Raising a lower bound a few Pauli strings at a time: 6 electrons in 4 orbitals of the nitronium ion with its N–O3 bond stretched to 1.25 Å

The nitronium ion (NO₂⁺, SMILES O=[N+]=O, with its heavy atoms numbered from the left), with its N–O3 bond stretched from 1.09 to 1.25 Å. It lies along z. Bond lengths in Å: O1–N 1.09. We keep 6 electrons in 4 localized RHF/6-31G* orbitals, and freeze the other 16. Filled in the mean field: 1 = πx(O1–N), 2 = πy(O1–N), 3 = πx(N–O3). Empty: 4 = πx*(O1–N–O3).

With 3 up and 3 down electrons there are 16 determinants, which fit in 4 qubits. Qubits 1 and 2 say which orbital has no up electron, as 00, 10, 01 or 11 for orbitals 1 to 4, and qubits 3 and 4 say which has no down electron. In Pauli strings, with rounded coefficients in millihartree and without its constant or any very small terms, H is defined as the average of this sum and its image under the exchange of qubits 1 ↔ 3 and 2 ↔ 4:
−23 X1 + 241 Z1 + 64 X2 + 278 Z2 − 46 X1X2 + 23 X1Z2 + 46 Y1Y2 + 64 Z1X2 − 161 Z1Z2 + 37 X1X3 − 43 X1Z3 + 24 Z1Z3 + 8 X1X4 + 70 X1Z4 − 5 Z1X4 − 72 Z1Z4 + 9 X2X4 − 11 X2Z4 + 86 Z2Z4 − 2 X1X2X3 + 9 X1X2Z3 − 47 X1Z2X3 + 43 X1Z2Z3 + 29 X1X2X4 − 69 X1X2Z4 − 15 X1Z2X4 − 70 X1Z2Z4 + 15 Z1X2X3 + 49 Z1Z2X3 − 9 Y1Y2Z3 − 24 Y1Y2X4 + 69 Y1Y2Z4 − 5 Z1X2Z3 − 27 Z1Z2Z3 + 4 Z1X2X4 − 11 Z1X2Z4 + 4 Z1Z2X4 + 61 Z1Z2Z4 + 39 X1X2X3X4 − 76 Y1Y2X3X4 + 24 X1X2Z3X4 − 15 X1X2Z3Z4 + 37 X1Z2X3Z4 − 2 Y1Y2X3Z4 − 8 X1Z2Z3X4 − 49 X1Z2Z3Z4 + 39 Y1Y2Y3Y4 − 29 Y1Y2Z3X4 + 15 Y1Y2Z3Z4 + 9 Z1X2Z3X4 + 4 Z1X2Z3Z4 + 31 Z1Z2Z3Z4

E₀ is the lowest eigenvalue of this H. Its energy is linear in the moments, the expectation values of Pauli strings. As H is real, we can take the state to be real, so that strings with an odd number of Y's have moment zero. We also average the state over the exchange, so that a string and its image have the same moment. Minimizing ⟨H⟩ over all values of the moments that meet a chosen set of necessary conditions is a semidefinite program, and gives a lower bound (the moment or sum-of-squares hierarchy, or bootstrap).

The conditions that we impose are:
- Box bounds: every moment is within ±1.
- The square O†O has ⟨O†O⟩ ≥ 0 for every real combination O of the operators in a chosen basis, so that their moment matrix ⟨A†B⟩ is positive semidefinite. The basis can hold 1 and any string on one or two qubits, times i if it has an odd number of Y's. Products follow from X² = Y² = Z² = 1, XY = iZ, YZ = iX and ZX = iY. A moment enters the program when it first appears in H or in a condition, so a larger basis can bring new unknowns. So we test a candidate on the known part of its matrix, leaving out the operators whose products with it are new moments.

This H is small enough to diagonalize, so we do that first. To make a trial state, we take the main kets of the exact lowest state, and optimize and round their amplitudes. This trial state, which we don't normalize, gives an upper bound. Its kets give the qubits in order, with Z = 1 on 0 and Z = −1 on 1.
ψ = 200|1111⟩ − 27|0000⟩ − 24|0101⟩ + 5|0100⟩ + 5|0001⟩ − 5|1101⟩ − 5|0111⟩ − 4|1100⟩ − 4|0011⟩ − 2|1010⟩
Its energy is U ≈ −680.435, and its correlation energy, counted from its first ket, is 35. By the gap we mean U minus the lower bound, and by a gain or loss a rise or fall of the lower bound. We also use E₀ to judge our progress and decide when to stop.

We start with these operators in the basis:
Basis: 1, X1, iY1, Z1, X2, iY2, Z2, X3, iY3, Z3, X4, iY4, Z4
The bound is then −1598.

At each step we look for single operators or small groups that would rule out the current minimizer, and shortlist them, mainly by cheap estimates that use ψ. We try each candidate by solving again, and keep the one that raises the bound most per operator. Those that we show or work through are picked afterwards: the winner, and a sample that favours large gains and violations. Choices are made before rounding, and ties or very near ties are broken arbitrarily. Gains, losses and computed bounds follow from the rounded gaps, so a very small gain or loss shows as zero. Moments, matrix entries, weights and other diagnostics are each rounded from unrounded values, so they can disagree in the last digits, or show as zero when small. Numbers are computed in floating point unless they are called proved. Proved bounds are rounded outwards, and the windows between them come from the printed numbers, as do percentages. By the minimizer we mean the optimal moments, taken near their analytic centre if they aren't unique.

The dual solution is a certificate: it writes ⟨H⟩ as the bound plus nonnegative terms, such as weighted squares. A term's slack is its value in ψ, so the slacks add up to the gap and show where the bound, or ψ, falls short. In a tight certificate, an operator's square can therefore have a large weight only if the operator nearly annihilates ψ. A certificate's split into squares isn't unique, so squares that we quote in different places can come from different splits.

Step 1. The gap is 918. We try 51 candidates, and show 13.
Terms with most slack, taking at most one from each block: 70(1 − ⟨X1Z2Z4⟩) has 73; 69(1 − ⟨X1X2Z4⟩) has 66.
(a) The minimizer has ⟨X1X2Z3⟩ = −1 (0.04 in ψ; coefficient 9 in ⟨H⟩, counting every term with this moment), ⟨Z1X2X3⟩ = −1 (0.00 in ψ; coefficient 15 in ⟨H⟩), ⟨X1Z2Z3⟩ = −1 (−0.05 in ψ; coefficient 43 in ⟨H⟩), ⟨X2X4⟩ = −0.11 and ⟨X2Z4⟩ = 0.02. For O = Z1X3 + 0.6 X2 + 0.6 X4 + 0.6 Z4,
⟨O†O⟩ = 2.08 + 1.2⟨Z1X2X3⟩ + 1.2⟨X1X2Z3⟩ + 1.2⟨X1Z2Z3⟩ + 0.72⟨X2X4⟩ + 0.72⟨X2Z4⟩ = 2.08 − 1.20 − 1.20 − 1.20 − 0.08 + 0.01 = −1.59, against 2.1 in ψ.
Adding Z1X3 would constrain ⟨Z1Z2X3⟩, ⟨X1Z2Z3⟩, ⟨Z1X2X3⟩ and ⟨X1X2Z3⟩, whose box-bound terms have slack 46 + 41 + 15 + 9 = 111. It gains 115.
(b) The minimizer has ⟨Z1Z2Z3⟩ = 1 (−0.96 in ψ), ⟨Z1Z2⟩ = 0.99 and ⟨Z1Z2Z4⟩ = −1. For O = Z1 − Z2 − Z3Z4,
⟨O†O⟩ = 3 − 2⟨Z1Z2⟩ − 2⟨Z1Z2Z3⟩ + 2⟨Z1Z2Z4⟩ = 3.00 − 1.98 − 2.00 − 2.00 = −2.98, against 1.1 in ψ.
Adding Z3Z4 would constrain ⟨Z1Z2Z3⟩, ⟨Z1Z2X3⟩, ⟨Z1Z2X4⟩ and ⟨Z1Z2Z4⟩, whose box-bound terms have slack 53 + 46 + 4 + 4 = 107. It gains 110.
Gains from other candidates: Z1Z2, X3X4 and Z3Z4 → 293; X1X3 → 44; X1Z3 → 115; Z1Z3 → 58; X1X4 → 56; X1Z4 → 231; iY1Z4 → 76; Z2X3 → 231; iZ2Y3 and iZ2Y4 → 79; Z2Z3 → 113; X3X4 → 103.
We keep X1Z4. To see why X1Z4 and X1 go together, note that X1Z4|1111⟩ = −X1|1111⟩. So this ket of ψ is annihilated by X1Z4 + X1. Its square averages to 0.075 in ψ, against 1.0 for X1Z4 alone. The new certificate has X1Z4 in the square of X1 + 0.95 X1Z4 − 0.6 Z2 − 0.59 X2 + …, with weight 61, and its cross terms with X1Z4 supply all of the coefficient −70 of ⟨X1Z2Z4⟩ in ⟨H⟩.

In tables, O combines the new operators, and perhaps some already in the basis, so that its square has a negative average at the minimizer.

Step 2. The gap is 687. We try 50 candidates, and show 7.
The off-diagonal moments that lower the minimizer's energy most, relative to ψ, are ⟨Y1Y2Z4⟩ = −1 (−0.05 in ψ; coefficient 69 in ⟨H⟩), ⟨Y1Y2X3X4⟩ = 1 (0.26 in ψ; coefficient −76 in ⟨H⟩), ⟨X1Z2Z3Z4⟩ = 1 (0.06 in ψ; coefficient −49 in ⟨H⟩) and ⟨X1Z2Z3⟩ = −1 (−0.05 in ψ; coefficient 43 in ⟨H⟩).
The minimizer has ⟨X1Z2X4⟩ = 1 (0.00 in ψ; coefficient −15 in ⟨H⟩), ⟨Y1Y2Z4⟩ = −1 (−0.05 in ψ; coefficient 69 in ⟨H⟩), ⟨Z2⟩ = −0.89, ⟨Y1Y2⟩ = −0.12 and ⟨X1X4⟩ = 0.00. For O = iZ2Y4 + 0.6 iY3 + 0.6 iY4 − 0.6 X1Z4,
⟨O†O⟩ = 2.08 + 1.2⟨Y1Y2Z4⟩ + 1.2⟨Z2⟩ − 1.2⟨X1Z2X4⟩ + 0.72⟨Y1Y2⟩ − 0.72⟨X1X4⟩ = 2.08 − 1.20 − 1.07 − 1.20 − 0.09 + 0.00 = −1.48, against 0.90 in ψ.
Adding iZ2Y4 would bring in the new moment ⟨Y1Z2Y4⟩, and constrain ⟨Y1Y2Z4⟩ and ⟨X1Z2X4⟩, whose box-bound terms have slack 66 + 15 = 81. It gains 82.
Other candidates:
add | O | ⟨O†O⟩ | in ψ | gain
X1X2 | X1X2 − 0.6 X3 + 0.6 Z3 + 0.6 X4 | −1.5 | 2.1 | 32
iZ1Y2, Z2X3 | iZ1Y2 + X1Z4 + Z2X3 | −3.0 | 2.5 | 97
Z1Z3 | Z1 − Z2 + Z1Z3 | −2.8 | 1.1 | 54
X1X4, Z1Z4, Z2Z3 | Z2 + Z2Z3 − 0.8 X1X4 + 0.8 Z1Z4 | −5.0 | 1.5 | 274
Z1Z4 | Z3 − Z4 − Z1Z4 | −2.8 | 1.1 | 114
Z2Z3 | Z1 − Z2 − Z2Z3 | −2.8 | 1.1 | 158
We keep Z2Z3. Note that Z2Z3|1111⟩ = −Z2|1111⟩. So this ket of ψ is annihilated by Z2Z3 + Z2. Its square averages to 0.13 in ψ, against 1.0 for Z2Z3 alone. The new certificate has Z2Z3 in the square of iY1 − 0.97 Z2 − 0.81 Z4 − 0.74 Z2Z3 + 0.65 X1Z4 + …, with weight 51, and its cross terms with Z2Z3 supply all of the coefficient −49 of ⟨X1Z2Z3Z4⟩ in ⟨H⟩.

Step 3. The gap is 529. We try 50 candidates, and show 12.
(a) The minimizer has ⟨X1Z2X4⟩ = 1 (0.00 in ψ; coefficient −15 in ⟨H⟩), ⟨Z1X2X3⟩ = −1 (0.00 in ψ; coefficient 15 in ⟨H⟩) and ⟨Z1Z4⟩ = 0.84. For O = X2X3 + 0.9 Z1 − 0.9 Z4,
⟨O†O⟩ = 2.62 + 1.8⟨Z1X2X3⟩ − 1.8⟨X1Z2X4⟩ − 1.62⟨Z1Z4⟩ = 2.62 − 1.80 − 1.80 − 1.36 = −2.34, against 1.1 in ψ.
Adding X2X3 would bring in the new moment ⟨X1X2X3Z4⟩, and constrain ⟨X1X2X4⟩, ⟨X1Z2X4⟩, ⟨Z1X2X3⟩ and ⟨X1X2X3⟩, whose box-bound terms have slack 29 + 15 + 15 + 2 = 61. It gains 56.
(b) The minimizer has ⟨Y1Y2Z3⟩ = 1 (−0.04 in ψ; coefficient −9 in ⟨H⟩), ⟨Y1Y2Z4⟩ = −1 (−0.05 in ψ; coefficient 69 in ⟨H⟩) and ⟨Z1Z2⟩ = 0.95. For O = Z1 − Z2 − Y3Y4,
⟨O†O⟩ = 3 − 2⟨Z1Z2⟩ − 2⟨Y1Y2Z3⟩ + 2⟨Y1Y2Z4⟩ = 3.00 − 1.90 − 2.00 − 2.00 = −2.90, against 1.1 in ψ.
Adding Y3Y4 would bring in the new moment ⟨Y1Y2X3⟩, and constrain ⟨Y1Y2Z4⟩, ⟨Y1Y2X4⟩ and ⟨Y1Y2Z3⟩, whose box-bound terms have slack 66 + 24 + 9 = 99. It gains 87.
Gains from other candidates: X1X2 → 35; Z1Z2 → 8; iY1Z4 → 66; Z1X4 → 25; X2Z3 → 36; X2X4 → 33; X2Z4 → 21; iY2Z4 → 73; iZ2Y4 → 83; iX3Y4 → 54.
We keep Y3Y4.

Step 4. The gap is 442. We try 50 candidates, and show 8.
Terms with most slack: 31(1 + ⟨Z1Z2Z3Z4⟩) has 62; 76(1 − ⟨Y1Y2X3X4⟩) has 56.
(a) The minimizer has ⟨X1Z2X4⟩ = 1 (0.00 in ψ; coefficient −15 in ⟨H⟩), ⟨Z1X2X3⟩ = −1 (0.00 in ψ; coefficient 15 in ⟨H⟩) and ⟨Z1Z4⟩ = 0.81. For O = X2X3 + 0.9 Z1 − 0.9 Z4,
⟨O†O⟩ = 2.62 + 1.8⟨Z1X2X3⟩ − 1.8⟨X1Z2X4⟩ − 1.62⟨Z1Z4⟩ = 2.62 − 1.80 − 1.80 − 1.31 = −2.29, against 1.1 in ψ.
Adding X2X3 would bring in the new moment ⟨X1X2X3Z4⟩, and constrain ⟨X1X2X4⟩, ⟨X1Z2X4⟩, ⟨Z1X2X3⟩ and ⟨X1X2X3⟩, whose box-bound terms have slack 29 + 15 + 15 + 2 = 61. It gains 55.
(b) The minimizer has ⟨X1Z2Z3X4⟩ = 1 (0.00 in ψ; coefficient −8 in ⟨H⟩) and ⟨Z1⟩ = −0.85. For O = Z2 − X1X4 + Z2Z3,
⟨O†O⟩ = 3 − 2⟨X1Z2X4⟩ + 2⟨Z1⟩ − 2⟨X1Z2Z3X4⟩ = 3.00 − 2.00 − 1.70 − 2.00 = −2.70, against 1.1 in ψ.
Adding X1X4 would constrain ⟨X1X2X4⟩, ⟨X1Z2X4⟩, ⟨Z1X2X3⟩, ⟨X1Z2Z3X4⟩ and ⟨X1X2X3⟩, whose box-bound terms have slack 29 + 15 + 15 + 8 + 2 = 69. It gains 63.
Gains from other candidates: X1X2 and Z3X4 → 107; X1X3 → 13; iX1Y3 → 15; Z1X4 → 25; Z1Z4 → 54; X2Z3 → 38.
We keep X1X4. The new certificate has X1X4 in the square of X2 − 0.9 iY2 − 0.62 X1 + 0.37 X1X4 + …, with weight 39, and its cross terms with X1X4 supply all of the coefficient 29 of ⟨X1X2X4⟩ in ⟨H⟩.

Step 5. The gap is 379. We try 51 candidates, and show 11.
(a) The minimizer has ⟨Y1Y2X3X4⟩ = 1 (0.26 in ψ; coefficient −76 in ⟨H⟩) and ⟨Z2⟩ = −0.90. For O = iX1Y4 − 0.7 X1X4 − 0.7 iX2Y3,
⟨O†O⟩ = 1.98 + 1.4⟨Z2⟩ − 1.4⟨Y1Y2X3X4⟩ = 1.98 − 1.26 − 1.40 = −0.68, against 0.27 in ψ.
Adding iX1Y4 and iX2Y3 would bring in the new moments ⟨X1Y2Y4⟩ and ⟨Y1X2Y3⟩, and constrain ⟨Y1Y2X3X4⟩, whose box-bound term has slack 56. They gain 48, and separately they gain 4 and 1.
(b) The minimizer has ⟨Z1X2Z3⟩ = 1 (−0.01 in ψ; coefficient −5 in ⟨H⟩), ⟨Z1Z2X4⟩ = −1 (0.00 in ψ; coefficient 4 in ⟨H⟩) and ⟨Z1Z4⟩ = 0.80. For O = X2Z3 − 0.9 Z1 + 0.9 Z4,
⟨O†O⟩ = 2.62 − 1.8⟨Z1X2Z3⟩ + 1.8⟨Z1Z2X4⟩ − 1.62⟨Z1Z4⟩ = 2.62 − 1.80 − 1.80 − 1.30 = −2.28, against 1.1 in ψ.
Adding X2Z3 would constrain ⟨X1X2Z3X4⟩, ⟨X1X2Z3Z4⟩, ⟨X1X2Z3⟩, ⟨Z1X2Z3⟩ and 2 more, whose box-bound terms have slack 24 + 15 + 9 + 5 + 8 = 61. It gains 55.
Gains from other candidates: X1Z2 → 11; X1Z3 → 24; iY1X4 and iY2Z3 → 34; Z1X4 → 25; Z1X4, Z1Z4 and X2Z3 → 121; Z1Z4 → 54; X3Z4 → 8; iY3Z4 → 8; iZ3Y4 → 4.
We keep X2Z3. Note that X2Z3|1111⟩ = −X2|1111⟩. So this ket of ψ is annihilated by X2Z3 + X2. Its square averages to 0.13 in ψ, against 1.0 for X2Z3 alone. The new certificate has X2Z3 in the square of X2 + 0.84 X2Z3 + 0.44 X1X4 − 0.28 X1Z4 + …, with weight 33, and its cross terms with X2Z3 supply all of the coefficient −15 of ⟨X1X2Z3Z4⟩ in ⟨H⟩.

Step 6. The gap is 324. We try 50 candidates, and show 9.
(a) The minimizer has ⟨Z1Z2Z3Z4⟩ = −1 (1.00 in ψ), ⟨Z2⟩ = −0.90 and ⟨Z1Z2Z3⟩ = −0.73. For O = Z1Z4 + 0.9 Z1 + 0.9 Z2Z3,
⟨O†O⟩ = 2.62 + 1.8⟨Z2⟩ + 1.8⟨Z1Z2Z3Z4⟩ + 1.62⟨Z1Z2Z3⟩ = 2.62 − 1.62 − 1.80 − 1.18 = −1.98, against 1.1 in ψ.
Adding Z1Z4 would constrain ⟨Z1Z2Z3Z4⟩ and ⟨Z1X2Z3Z4⟩, whose box-bound terms have slack 62 + 4 = 66. It gains 56.
(b) The minimizer has ⟨Z1Z2X3⟩ = −0.237 (−0.06 in ψ; coefficient 49 in ⟨H⟩), ⟨X1Z3⟩ = 0.173 (0.05 in ψ; coefficient −43 in ⟨H⟩), ⟨X1⟩ = −0.078, ⟨Z1⟩ = −0.81, ⟨Z1Z2⟩ = 0.930 and ⟨X1Z4⟩ = 0.013. For O = Z1 − Z2 − 0.7 X3 − 0.7 Z1X3,
⟨O†O⟩ = 2.98 − 2⟨Z1Z2⟩ − 1.4⟨X1Z3⟩ − 1.4⟨X1⟩ + 1.4⟨X1Z4⟩ + 1.4⟨Z1Z2X3⟩ + 0.98⟨Z1⟩ = 2.980 (diagonal) − 3.100 (cross terms) = −0.120, against 0.094 in ψ.
Adding Z1X3 gains 9.
Gains from other candidates: X1Z3 → 17; iY1X3 → 10; iZ1Y3 → 12; Z1Z3 → 5; Z1Z3 and Z2Z4 → 69; Z1X4 → 12; Z2Z4 → 7.
We keep Z1Z4. Note that Z1Z4|1111⟩ = −Z2|1111⟩. So this ket of ψ is annihilated by Z1Z4 + Z2. Its square averages to 0.13 in ψ, against 1.0 for Z1Z4 alone. The new certificate has Z1Z4 in the square of Z2 + 0.96 Z1Z4 + 0.81 Z2Z3 + 0.61 Z4 + …, with weight 20.

Step 7. The gap is 267.5. We try 51 candidates, and show 14.
Terms with most slack: 76(1 − ⟨Y1Y2X3X4⟩) has 56; the square of Z2 + 0.52 Z2Z3 + 0.41 Z4 + 0.36 X3 + … with weight 104 has 31.
(a) The minimizer has ⟨Y1Y2X3X4⟩ = 1 (0.26 in ψ; coefficient −76 in ⟨H⟩) and ⟨Z2⟩ = −0.86. For O = X1X2 − 0.8 Y3Y4 − 0.7 iX1Y2,
⟨O†O⟩ = 2.13 − 1.6⟨Y1Y2X3X4⟩ + 1.4⟨Z2⟩ = 2.13 − 1.60 − 1.20 = −0.67, against 0.36 in ψ.
Adding X1X2 and iX1Y2 would bring in the new moments ⟨X1Y2Y3⟩ and ⟨X1Y2Y4⟩, and constrain ⟨Y1Y2X3X4⟩, whose box-bound term has slack 56. They gain 65.4, and separately they gain 20.5 and 4.9.
(b) The minimizer has ⟨Y1Y2Z4⟩ = −0.34 (−0.05 in ψ; coefficient 69 in ⟨H⟩), ⟨Z2⟩ = −0.861 and ⟨Y1Y2⟩ = −0.04. For O = Z2 + Y3Y4 + 0.8 iY3X4 + 0.8,
⟨O†O⟩ = 3.28 + 2⟨Y1Y2Z4⟩ + 3.2⟨Z2⟩ + 1.6⟨Y1Y2⟩ = 3.28 − 0.68 − 2.76 − 0.06 = −0.22, against 0.16 in ψ.
Adding iY3X4 would bring in the new moments ⟨Y1X2Y3⟩ and ⟨Y1X2Y4⟩. It gains 13.4.
Gains from other candidates: X1Z2 → 12.7; Z1X2 → 24.4; Z1Z2 → 22.0; X1Z3 → 20.9; iZ1Y3 → 13.4; Z1Z3 → 7.6; iX1Y4 and iX2Y3 → 61.0; iY1X4 → 8.0; Z2X3 → 23.4; X2Z4 → 7.6; iY3Z4 → 9.2; iZ3Y4 → 5.4.
We keep X1X2 and iX1Y2. Note that X1X2|1111⟩ = iX1Y2|1111⟩. So this ket of ψ is annihilated by X1X2 − iX1Y2. Its square averages to 0.075 in ψ, against 1.0 for X1X2 alone. The new certificate has X1X2 in the square of X1X2 − 0.86 iX1Y2 − 0.48 Y3Y4 − 0.52 + …, with weight 79, and its cross terms with X1X2 supply all of the coefficient −76 of ⟨Y1Y2X3X4⟩ in ⟨H⟩.

Step 8. The gap is 202.1. We try 50 candidates, and show 8.
Off the diagonal, the energy is lowered most by ⟨Y1Y2Z3X4⟩ = 1 (−0.01 in ψ; coefficient −29 in ⟨H⟩), ⟨X1X2X3X4⟩ = −1 (−0.26 in ψ; coefficient 39 in ⟨H⟩), ⟨Y1Y2Y3Y4⟩ = −1 (−0.26 in ψ; coefficient 39 in ⟨H⟩) and ⟨X1Z2X3Z4⟩ = −1 (−0.23 in ψ; coefficient 37 in ⟨H⟩).
add | O | ⟨O†O⟩ | in ψ | gain
Y1Y2 | Y1Y2 + 0.8 Y3Y4 + 0.6 iX1Y2 | −0.53 | 0.47 | 25.6
Y1Y2, Z1X2, Z3X4 | Y1Y2 − Z1X2 + Y3Y4 − Z3X4 | −4.8 | 3.4 | 80.4
Y1Y2, Z3X4 | Y1Y2 − 0.9 Z3X4 + 0.7 Y3Y4 − 0.6 X4 | −1.9 | 1.3 | 71.0
Y1Y2, Z3X4, Z3Z4 | Y1Y2 + 0.6 Y3Y4 − 0.6 Z3X4 + 0.6 Z3Z4 | −1.7 | 1.8 | 91.6
Z1X2 | Z1X2 − 0.9 Y3Y4 + 0.7 X2 | −0.93 | 1.0 | 30.7
Z1Z2 | Z1Z2 + 0.8 Y3Y4 + 0.7 Z1 | −0.80 | 0.79 | 22.1
X3X4 | X1X2 + 0.8 X3X4 − 0.6 iX1Y2 | −0.60 | 0.43 | 29.8
Z3X4 | X1X2 + Z3X4 + 0.7 iY4 − 0.7 iX1Y2 − 0.5 Y3Y4 | −0.92 | 0.24 | 14.1
We keep Y1Y2 and Z3X4. The new certificate has Y1Y2 in the square of Y1Y2 + 0.8 iX1Y2 + 0.77 Z4 − 0.46 Z3X4 + …, with weight 31, and its cross terms with Y1Y2 supply all of the coefficient −29 of ⟨Y1Y2Z3X4⟩ in ⟨H⟩.

Step 9. The gap is 131.1. We try 50 candidates, and show 10.
(a) The minimizer has ⟨X1X3⟩ = −0.58 (−0.23 in ψ; coefficient 37 in ⟨H⟩), ⟨Z1Z3⟩ = 0.62 (1.00 in ψ), ⟨Y1Y3⟩ = 0.55 (0.23 in ψ; coefficient 0 in ⟨H⟩), ⟨Z1Z2⟩ = 0.93 and ⟨Z1Z4⟩ = 0.70. For O = X1Z4 − 0.9 X1Z3 − 0.7 iY3 + 0.4 iY1,
⟨O†O⟩ = 2.46 − 1.8⟨Z1Z2⟩ − 0.8⟨Z1Z4⟩ + 1.26⟨X1X3⟩ + 0.72⟨Z1Z3⟩ − 0.56⟨Y1Y3⟩ = 2.46 − 1.67 − 0.56 − 0.73 + 0.45 − 0.31 = −0.36, against 0.24 in ψ.
Adding X1Z3 gains 21.9.
(b) The minimizer has ⟨X1X2X3X4⟩ = −1 (−0.26 in ψ; coefficient 39 in ⟨H⟩) and ⟨Z2⟩ = −0.87. For O = X1X2 + 0.8 X3X4 − 0.7 iX1Y2,
⟨O†O⟩ = 2.13 + 1.6⟨X1X2X3X4⟩ + 1.4⟨Z2⟩ = 2.13 − 1.60 − 1.22 = −0.69, against 0.37 in ψ.
Adding X3X4 would constrain ⟨X1X2X3X4⟩, whose box-bound term has slack 29. It gains 29.0.
Gains from other candidates: X1Z2 → 10.6; X1X3 and Z2Z4 → 55.2; iY1Z3 → 6.4; iX1Y4 → 1.8; X2X3 → 23.4; iY2X3 → 5.9; X3Z4 → 12.2; Z3Z4 → 20.6.
We keep X3X4.

Step 10. The gap is 102.1. We try 49 candidates, and show 7.
Terms with most slack: 37(1 + ⟨X1Z2X3Z4⟩) has 29; the square of Z4 + 0.73 Z2 − 0.61 X1Z4 − 0.56 Z3 + … with weight 68 has 26; 15(1 + ⟨Y1Y2Z3Z4⟩) has 15.
Off the diagonal, the energy is lowered most by ⟨X1Z2X3Z4⟩ = −1 (−0.23 in ψ; coefficient 37 in ⟨H⟩), ⟨Y1Y2X3X4⟩ = 0.47 (0.26 in ψ; coefficient −76 in ⟨H⟩) and ⟨Y1Y2Z3Z4⟩ = −1 (0.03 in ψ; coefficient 15 in ⟨H⟩).
add | O | ⟨O†O⟩ | in ψ | gain
Z1X2 | Z1X2 + Z3X4 + 0.6 iY2 + 0.6 iY4 | −1.5 | 0.41 | 10.3
Z1Z2 | Z1Z2 + 0.8 Y3Y4 + 0.7 Z1 | −0.81 | 0.79 | 19.6
X1X3, Z2Z4 | Z2Z4 + 0.7 X1X3 − 0.7 Z1Z4 | −0.67 | 0.30 | 51.9
X1Z3 | Z3 − Z4 − X1Z3 + X1Z4 | −0.62 | 0.075 | 19.7
iY1Z3 | iY1Z3 + Z1Z4 + 0.8 iY1 + 0.5 Z1 + 0.5 Z4 − 0.4 X3 | −0.083 | 0.19 | 2.9
Z1X3 | Z2 − 0.9 Z1 + 0.8 Z1X3 + 0.7 X3 | −0.19 | 0.12 | 16.6
Z3Z4 | Z3Z4 + 0.8 Y1Y2 + 0.7 Z3 | −0.81 | 0.79 | 18.1
We keep X1X3 and Z2Z4.

Step 11. The gap is 50.2. We try 47 candidates, and show 6.
Terms with most slack: 15(1 + ⟨Y1Y2Z3Z4⟩) has 15; the square of iX1Y2 − 0.88 X1X2 + 0.42 Z4 + 0.55 + … with weight 103 has 14.
Off the diagonal, the energy is lowered most by ⟨Y1Y2Z3Z4⟩ = −1 (0.03 in ψ; coefficient 15 in ⟨H⟩), ⟨X1Z2Z3Z4⟩ = 0.29 (0.06 in ψ; coefficient −49 in ⟨H⟩), ⟨Y1Y2X3X4⟩ = 0.41 (0.26 in ψ; coefficient −76 in ⟨H⟩) and ⟨Z1Z2X3⟩ = −0.25 (−0.06 in ψ; coefficient 49 in ⟨H⟩).
add | O | ⟨O†O⟩ | in ψ | gain
Z1X2 | Z1X2 + Z3X4 + 0.6 iY2 + 0.6 iY4 | −1.5 | 0.41 | 9.9
Z1Z2 | Z1Z2 + 0.8 Y3Y4 + 0.7 Z1 | −0.78 | 0.79 | 17.7
iZ1Y3, iZ2Y4 | iZ2Y4 + 0.8 iZ1Y3 + 0.7 iY4 | −0.78 | 0.79 | 17.6
Z1Z3, X2X4 | Z1Z3 + 0.8 X2X4 − 0.6 Z1Z4 + 0.5 X1X3 | −1.1 | 0.67 | 14.2
iY1Z4, iY2Z3 | iY1Z4 + iY2Z3 + 0.6 iY1 + 0.5 iY2 | −1.4 | 0.51 | 19.0
Z3Z4 | Z3Z4 + 0.8 Y1Y2 + 0.7 Z3 | −0.78 | 0.79 | 17.8
We keep Z3Z4.

Step 12. The gap is 32.4. We try 45 candidates, and show 9.
Off the diagonal, the energy is lowered most by ⟨X1Z2Z3Z4⟩ = 0.27 (0.06 in ψ; coefficient −49 in ⟨H⟩), ⟨Y1Y2X3X4⟩ = 0.39 (0.26 in ψ; coefficient −76 in ⟨H⟩), ⟨Z1X2Z3X4⟩ = −1 (0.01 in ψ; coefficient 9 in ⟨H⟩) and ⟨Z1Z2X3⟩ = −0.22 (−0.06 in ψ; coefficient 49 in ⟨H⟩).
add | O | ⟨O†O⟩ | in ψ | gain
X1Z2 | X1Z2 + 0.7 iY1 − 0.7 Y3Y4 | −0.68 | 0.55 | 11.1
Z1X2 | Z1X2 + Z3X4 + 0.6 iY2 + 0.6 iY4 | −1.5 | 0.41 | 9.6
Z1Z2 | Z3Z4 + 0.9 Z1Z2 − 0.5 iY1 − 0.5 X1X3 − 0.4 X1Z4 − 1.8 | −0.053 | 0.041 | 1.6
iX1Y3, iZ2Y4 | iZ2Y4 + 0.7 iY4 − 0.7 iX1Y3 | −0.64 | 0.61 | 3.3
X1Z3 | X1Z3 − X1Z4 + Z2Z3 − Z2Z4 | −0.34 | 0.075 | 10.5
iY1Z4 | Z2Z4 − 0.7 Z2Z3 + 0.4 X1Z4 − 0.4 iY1Z4 − 0.4 Z1Z4 + 0.27 X1X3 | −0.0059 | 0.034 | 2.6
Z1X4 | X2Z3 + 0.8 Z1X4 + 0.7 X2 | −0.67 | 0.90 | 7.7
X3Z4 | X3Z4 + 0.7 iY3 − 0.7 Y1Y2 | −0.68 | 0.55 | 7.5
iY3X4 | Y3Y4 + 0.9 iY3X4 + 0.5 Y1Y2 + 0.3 Z2 + 0.3 | −0.018 | 0.081 | 1.7
We keep X1Z2.

Step 13. The gap is 21.34. We try 44 candidates.
Terms with most slack: 9.0(1 + ⟨Z1X2Z3X4⟩) has 9; the square of iX1Y2 − 0.73 X1X2 + 0.38 Y1Y2 + 0.32 Z4 + … with weight 141 has 7.
Off the diagonal, the energy is lowered most by ⟨Z1X2Z3X4⟩ = −1 (0.01 in ψ; coefficient 9 in ⟨H⟩), ⟨Y1Y2X3X4⟩ = 0.34 (0.26 in ψ; coefficient −76 in ⟨H⟩), ⟨Y1Y2Y3Y4⟩ = −0.37 (−0.26 in ψ; coefficient 39 in ⟨H⟩) and ⟨Z1Z2X3⟩ = −0.12 (−0.06 in ψ; coefficient 49 in ⟨H⟩).
As a check, we then solve for each operator not yet in the basis, with these gains: iY1X2 → 4.88; iY1Z2 → 2.75; Z1X2 → 9.39; iZ1Y2 → 0.03; Z1Z2 → 0.91; iX1Y3 → 0.07; X1Z3 → 2.33; iY1X3 → 0.36; Y1Y3 → 0.00; iY1Z3 → 0.47; Z1X3 → 1.52; iZ1Y3 → 0.36; Z1Z3 → 1.17; iX1Y4 → 1.09; iY1X4 → 0.87; Y1Y4 → 0.01; iY1Z4 → 0.89; Z1X4 → 8.29; iZ1Y4 → 0.23; X2X3 → 0.79; iX2Y3 → 0.02; iY2X3 → 0.32; Y2Y3 → 0.43; iY2Z3 → 0.59; Z2X3 → 0.81; iZ2Y3 → 0.22; X2X4 → 0.82; iX2Y4 → 0.05; X2Z4 → 0.91; iY2X4 → 0.16; Y2Y4 → 0.04; iY2Z4 → 0.11; Z2X4 → 0.52; iZ2Y4 → 0.38; iX3Y4 → 1.56; X3Z4 → 1.25; iY3X4 → 2.75; iY3Z4 → 0.43; iZ3Y4 → 0.17.
The best of these is also the best of our candidates. We keep Z1X2. The new certificate has Z1X2 in the square of iX1Y2 − 0.65 X1X2 + 0.6 Y3Y4 − 0.4 Z1X2 − 0.36 Z3X4 + …, with weight 31, and its cross terms with Z1X2 supply all of the coefficient 9 of ⟨Z1X2Z3X4⟩ in ⟨H⟩.

Steps 14 to 16, showing only what we keep:
step | gap | add | O | ⟨O†O⟩ | in ψ | gain
14 | 11.95 | iY3X4 | Y3Y4 + 0.9 iY3X4 − 0.5 X1Z2 − 0.4 X1 + 0.4 Y1Y2 | −0.060 | 0.052 | 3.65
15 | 8.30 | Z1X3 | (no short one found with round coefficients and a sizeable violation) | – | – | 1.76
16 | 6.54 | X2X3, iY2X3, Y2Y3 | iY2X3 − 0.6 X2X3 + 0.5 Y2Y3 − 0.4 X1X4 − 0.4 X3X4 + 0.3 iY3X4 | −0.060 | 0.012 | 4.74

With 21 operators added, the bound is −682.232 and the gap is 1.797. We stop here to keep the program small.

Putting every allowed operator into the basis would leave a gap of 0.014.

A cheaper search takes the candidate with the highest score per operator at each step, without trying the others. Let −v be the lowest eigenvalue that the candidate's block would have at the minimizer, and s the average in ψ of that eigenvector's square. From the same start, each score picks up to 13 operators, and stops sooner if it finds no candidate that fits. These are its picks, and the gap after each:
By the violation v: Z1Z3 → 860; X2Z4 → 748; Z2Z4 → 632; Z1X3 → 441; X2X4 → 383; X1X3 → 306; Y3Y4 → 214.7; X1Z3 → 192.2; Z1Z2 → 168.9; X1Z2 → 163.4; Z1X2 → 135.1; Y1Y2 → 121.0; iY1X2 → 91.9.
By the relative violation v/(v + s): X1Z2 → 754; X2Z4 → 660; X1Z4 → 606; iY2Z4 → 538; X3Z4 → 511; Z3Z4 → 409; X1Z3 → 361; Z1X3 → 353; iY2Z3 → 344; iY1Z3 → 329; Z1Z3 → 320; Z2Z4 → 258.3; Z3X4 → 253.7.
By their product v²/(v + s): Z1Z3 → 860; X2Z4 → 748; Z2Z4 → 632; Z1X3 → 441; X2X4 → 383; X1X3 → 306; Y3Y4 → 214.7; X1Z3 → 192.2; Z1Z2 → 168.9; X1Z2 → 163.4; iY1Z3 and iY2X4 → 111.1; iY1X3 → 65.8.
The search above left 50.2 after 13 operators.

The sum-of-squares certificate for the conditions that we chose, rounded to rational numbers and verified in exact arithmetic, proves E₀ ≥ −682.233. These are some of its main squares:
weight | operator | slack
104 | iY2X3 − 0.57 X2X3 + 0.48 Y2Y3 − 0.35 X1X4 + … | 0.28
68 | iY3X4 + 0.84 Y3Y4 + 0.44 Z2 − 0.3 X1X2 + … | 0.30
46 | Z2Z4 − 0.58 Z2Z3 − 0.52 Z1Z4 − 0.41 Z3Z4 + … | 0.86
43 | iX1Y2 − 0.71 X1X2 + 0.44 Y3Y4 + 0.34 Y1Y2 + … | 0.16
10 | Z4 − 0.95 Z3 − 0.84 X1Z2 + 0.72 Z2 + … | 0.13
4.1 | Z3X4 − 0.95 X2 + 0.92 iY2 + 0.84 iY4 + … | 0.06

With the trial state, we have proved −682.233 ≤ E₀ ≤ −680.435, a window of 1.798, or 5.1% of ψ's correlation energy. Our earlier diagonalization gave E₀ ≈ −680.449, so the lower bound is off by 1.784 and the upper by 0.014.